Weighted Anderson clusters for the spin-½ Heisenberg J₁–J₂–J₃ chain

Each site n ∈ ℤ has a spin Sₙ of length ½ (ħ = 1), and

H = Σₙ [Sₙ·Sₙ₊₁ + 2 Sₙ·Sₙ₊₂ + 0.5 Sₙ·Sₙ₊₃].

Bound the ground-state energy per site, e, by sharing each coupling among its copies in a finite cluster, equally and then optimally.

Gaps come from the printed, rounded bounds.

If the translates of K add up to H, then e is at least K's lowest level. All bounds are verified and rounded outwards. On S₁…S₄, equal shares give

K = (1/3) (S₁·S₂ + S₂·S₃ + S₃·S₄) + S₁·S₃ + S₂·S₄ + (1/2) S₁·S₄.

For total spin 0, with S₁ + S₂ of length 0 or 1, the matrix is [[−1/2, −7√3/24], [−7√3/24, −5/4]]. The sectors of K begin at −(21 + 2√57)/24 ≈ −1.5042 for total spin 0 (2 multiplets), −0.552 for 1 (3) and 0.875 for 2 (1). So e ≥ −1.505.

On S₁…S₅, equal shares give

K = (1/4) (S₁·S₂ + S₂·S₃ + S₃·S₄ + S₄·S₅ + S₁·S₄ + S₂·S₅) + (2/3) (S₁·S₃ + S₂·S₄ + S₃·S₅).

The sectors of K begin at −7/6 for total spin ½ (5 multiplets), −0.375 for 3/2 (4) and 0.875 for 5/2 (1). So e ≥ −7/6.

The lowest multiplet has ⟨S₁·S₃⟩ = −0.50, ⟨S₂·S₄⟩ = −0.75 and ⟨S₃·S₅⟩ = −0.50. To first order, moving part of a positive coupling to a copy with a higher mean raises the level. Optimizing and rounding gives

K = 0.02 S₁·S₂ + 0.48 S₂·S₃ + 0.48 S₃·S₄ + 0.02 S₄·S₅ + 0.98 S₁·S₃ + 0.04 S₂·S₄ + 0.98 S₃·S₅ + 0.25 S₁·S₄ + 0.25 S₂·S₅.

The sectors of K begin at −1.0335 for total spin ½, −1.012 for 3/2 and 0.875 for 5/2. So e ≥ −1.034. This cluster's −1.032 in the table below uses the shares before rounding.

Matrix-product states of bond dimension χ give e ≤ −0.689 (χ = 2), −0.860 (χ = 4), −0.876 (χ = 8), −0.887 (χ = 16), −0.889 (χ = 32) and −0.890 (χ = 48). The table has each cluster's lower bound with equal shares, that level's total spin, and the bound with optimized shares. A gap is the distance to −0.890 as a fraction of |e| ≈ 0.890.

cluster | states | equal shares | total spin | gap | optimized | gap | time
S₁…S₄ | 16 | −1.505 | 0 | 69% | −1.5 | 69% | 0.01 s
S₁…S₅ | 32 | −7/6 | ½ | 31% | −1.032 | 16% | 0.02 s
S₁…S₆ | 64 | −1.094 | 0 | 23% | −1.007 | 13% | 0.03 s
S₁…S₇ | 128 | −1.054 | ½ | 18% | −1.002 | 13% | 0.04 s
S₁…S₈ | 256 | −1.085 | 0 | 22% | −1.002 | 13% | 0.2 s
S₁…S₉ | 512 | −1.018 | ½ | 14% | −0.942 | 5.8% | 0.4 s
S₁…S₁₀ | 1024 | −1.006 | 0 | 13% | −0.939 | 5.5% | 0.9 s
S₁…S₁₁ | 2048 | −0.989 | ½ | 11% | −0.938 | 5.4% | 2 s
S₁…S₁₂ | 4096 | −1.005 | 0 | 13% | −0.938 (unconverged) | 5.4% | 12 s
S₁…S₁₃ | 8192 | −0.975 | ½ | 9.6% | −0.919 | 3.3% | 13 s
S₁…S₁₄ | 16384 | −0.972 | 0 | 9.2% | −0.918 | 3.1% | 18 s

So −0.918 ≤ e ≤ −0.890. The lower bound comes from the row S₁…S₁₄, by a separate certificate that is not printed. Optimized, S₁…S₉ already beats the −0.972 of 14 spins with equal shares. On S₁…S₁₁ optimizing gains 0.051. With the rest kept equal, reweighting Sₙ·Sₙ₊₁ alone recovers 4% of the unrounded gain; Sₙ·Sₙ₊₂ alone, 81%; Sₙ·Sₙ₊₃ alone, 6% (separate gains need not add up).

On S₁…S₁₄, the rounded shares below, listed from left to right, prove e ≥ −0.924. This cluster's −0.918 in the table above uses the shares before rounding. At the optimum, some state of the lowest level gives all copies of a term one mean. The means are uncertified.

term | copies' means at equal shares | new shares | common mean at the optimum | trial state
Sₙ·Sₙ₊₁ | −0.21, 0.12, −0.08, 0.12, −0.20, 0.13, −0.10, 0.13, −0.20, 0.12, −0.08, 0.12, −0.21 | 0.01, 0.02, 0.07, 0.09, 0.11, 0.13, 0.14, 0.13, 0.11, 0.09, 0.07, 0.02, 0.01 | −0.005 | −0.007
Sₙ·Sₙ₊₂ | −0.62, −0.57, −0.34, −0.38, −0.48, −0.43, −0.43, −0.48, −0.38, −0.34, −0.57, −0.62 | 0.07, 0.07, 0.18, 0.18, 0.25, 0.25, 0.25, 0.25, 0.18, 0.18, 0.07, 0.07 | −0.454 | −0.440
Sₙ·Sₙ₊₃ | 0.11, −0.20, 0.08, −0.10, 0.10, −0.20, 0.10, −0.10, 0.08, −0.20, 0.11 | 0.02, 0.03, 0.04, 0.06, 0.07, 0.06, 0.07, 0.06, 0.04, 0.03, 0.02 | −0.009 | −0.008

Periodic rings have the uncertified energies per site −0.8565 for 14 sites (above [−0.918, −0.890]), −0.8713 for 15 (above) and −0.9165 for 16 (inside).

With coupling J on Sₙ·Sₙ₊₃, the cluster S₁…S₅ has these rounded best shares. The upper bounds use χ ≤ 16.

J | equal-share bound | shares of Sₙ·Sₙ₊₁ | Sₙ·Sₙ₊₂ | Sₙ·Sₙ₊₃ | e ≥ | e ≤
0.25 | −1.171 | 0.1, 0.4, 0.4, 0.1 | 0.98, 0.04, 0.98 | 0.125, 0.125 | −1.011 | −0.888
0.75 | −1.171 | 0.1, 0.4, 0.4, 0.1 | 0.9, 0.2, 0.9 | 0.375, 0.375 | −1.077 | −0.893
1 | −1.181 | 0.13, 0.37, 0.37, 0.13 | 0.85, 0.3, 0.85 | 0.5, 0.5 | −1.117 | −0.911
1.5 | −1.264 | 0.2, 0.3, 0.3, 0.2 | 0.66, 0.68, 0.66 | 0.75, 0.75 | −1.239 | −0.988